Ground-state phase diagram of the 4-state Potts model on the triangular bilayer

The infinite triangular bilayer consists of the integer points (x, y, z) with z = 0 or 1, with metric R² = x² + xy + y² + z². Each site has one of 4 colours s, and H = Σ J δ(sᵢ, sⱼ), counting each pair once, with couplings labelled by symmetry class.

class | R² | example | pairs per site
1 | 1 | (0,0,0) to (1,0,0), Δz = 0 | 3
1′ | 1 | (0,0,0) to (0,0,1), Δz = ±1 | 1/2
2 | 2 | (0,0,0) to (1,0,1) | 3

Bound the ground-state energy per site, E₀, for all real J₁, J₁′ and J₂.

With spatial averages P = ⟨δ(sᵢ, sⱼ)⟩, the energy per site is E = 3J₁P₁ + (1/2)J₁′P₁′ + 3J₂P₂. An inequality that holds in every state of a small cluster can be averaged over all the cluster's symmetry images. That makes it a linear constraint on these moments in any configuration, periodic or not. Below, a, b, c, … are the values on a cluster's sites, in order, and brackets give the classes of their pairs.

On the right triangle a (0,0,0), b (1,0,0), c (0,0,1) [ab in class 1; ac in 1′; bc in 2], weights −1, 1, 1 give ⟨Σ N²⟩ = 3 − 2P₁ − 2P₁′ + 2P₂ ≥ 1, or L₁ = 1 − P₁ − P₁′ + P₂ ≥ 0. Here N is the total weight of the sites of one colour, and 4 integers with a given sum have the least Σ N² when as equal as possible.
On the sites of L₁, weights 1, −1, 1 give ⟨Σ N²⟩ = 3 − 2P₁ + 2P₁′ − 2P₂ ≥ 1, or L₂ = 1 − P₁ + P₁′ − P₂ ≥ 0.
On the triangle a (0,0,0), b (0,1,0), c (1,0,1) [ab in 1; ac, bc in 2], weights 1, 1, −1 give ⟨Σ N²⟩ = 3 + 2P₁ − 4P₂ ≥ 1, or L₃ = 1 + P₁ − 2P₂ ≥ 0.
On a (0,0,0), b (1,0,0), c (0,1,0), d (0,0,1), e (1,0,1) [ab, ac, bc, de in 1; ad, be in 1′; ae, bd, cd, ce in 2], weights 1, 1, 1, −1, −1 give ⟨Σ N²⟩ = 5 + 8P₁ − 4P₁′ − 8P₂ ≥ 1, or L₄ = 1 + 2P₁ − P₁′ − 2P₂ ≥ 0.
On a (0,0,0), b (1,0,0), c (0,1,0), d (0,0,1), e (1,0,1), f (0,1,1) [ab, ac, bc, de, df, ef in 1; ad, be, cf in 1′; ae, af, bd, bf, cd, ce in 2], unit weights give ⟨Σ N²⟩ = 6 + 12P₁ + 6P₁′ + 12P₂ ≥ 4+4+1+1, or L₅ = −2 + 6P₁ + 3P₁′ + 6P₂ ≥ 0.

These, with the obvious P₁ ≥ 0, P₁′ ≥ 0 and P₂ ≥ 0, enclose a polytope with 8 vertices. As E is linear, its least value at a vertex bounds E₀ from below.

vertex | k with Lₖ = 0 | P₁ | P₁′ | P₂ | E
I | 1, 2, 3, 4 | 1 | 1 | 1 | (6J₁ + J₁′ + 6J₂)/2
II | 1, 2 | 1 | 0 | 0 | 3J₁
III | 2, 3 | 1/3 | 0 | 2/3 | J₁ + 2J₂
IV | 5 | 1/3 | 0 | 0 | J₁
V | 1, 4 | 0 | 1 | 0 | J₁′/2
VI | 5 | 0 | 2/3 | 0 | J₁′/3
VII | 3, 4 | 0 | 0 | 1/2 | 3J₂/2
VIII | 5 | 0 | 0 | 1/3 | J₂

Periodic structures realize these:
I: colour 1 everywhere.
II: colour 1 where z ≡ 0 mod 2; otherwise colour 2 (2-site cell).
III: colour 1 where y + z ≡ 0 mod 2; otherwise colour 2 (4-site cell).
IV: colour 1 at (0,0,0); colour 2 at (0,1,0); colour 3 at (0,0,1); otherwise colour 4, with periods (1,0,0), (−1,2,0) (4-site cell).
V: colour 1 where x − y ≡ 0 mod 3; colour 2 for 1; otherwise colour 3 (6-site cell).
VI: colour 1 at (0,0,1); colour 2 at (0,0,0); colour 3 at (0,1,0), (0,1,1); otherwise colour 4, with periods (1,1,0), (−1,2,0) (6-site cell).
VII: colour 1 where x − y − z ≡ 0 mod 3; colour 2 for 1; otherwise colour 3 (6-site cell).
VIII: colour 1 at (0,0,0); colour 2 at (0,1,1); colour 3 at (0,1,0), (1,0,1); otherwise colour 4, with periods (1,1,0), (−1,2,0) (6-site cell).

As all 8 are realized, the bound is always exact. A realized vertex is a ground state wherever no adjacent vertex (in brackets) is lower, for example:
II: J₁′ + 6J₂ ≥ 0 (I), J₂ ≥ J₁ (III), J₁ ≤ 0 (IV), J₁′ ≥ 6J₁ (V).
III: 4J₁ + J₁′ + 2J₂ ≥ 0 (I), J₁ ≥ J₂ (II), 2J₁ + J₂ ≤ 0 (VII).
IV: J₁ ≥ 0 (II), J₁′ ≥ 3J₁ (VI), J₂ ≥ J₁ (VIII).
V: J₁ + J₂ ≥ 0 (I), 6J₁ ≥ J₁′ (II), J₁′ ≤ 0 (VI), 3J₂ ≥ J₁′ (VII).
VI: 3J₁ ≥ J₁′ (IV), J₁′ ≥ 0 (V), 3J₂ ≥ J₁′ (VIII).
VII: 6J₁ + J₁′ + 3J₂ ≥ 0 (I), 2J₁ + J₂ ≥ 0 (III), J₁′ ≥ 3J₂ (V), J₂ ≤ 0 (VIII).
VIII: J₁ ≥ J₂ (IV), J₁′ ≥ 3J₂ (VI), J₂ ≥ 0 (VII).

The last table starts from the box in which each moment has its own range, and admits the Lₖ by cluster size. It counts the region's vertices and those that a structure realizes. The searches whose results were kept took 0.01 s, with candidate clusters and inequalities already listed.

inequalities | vertices | realized | relative volume
none | 8 | 3 | 2.66
up to 3 sites | 7 | 5 | 1.25
up to 5 sites | 6 | 5 | 1.03
up to 6 sites | 8 | 8 | 1.00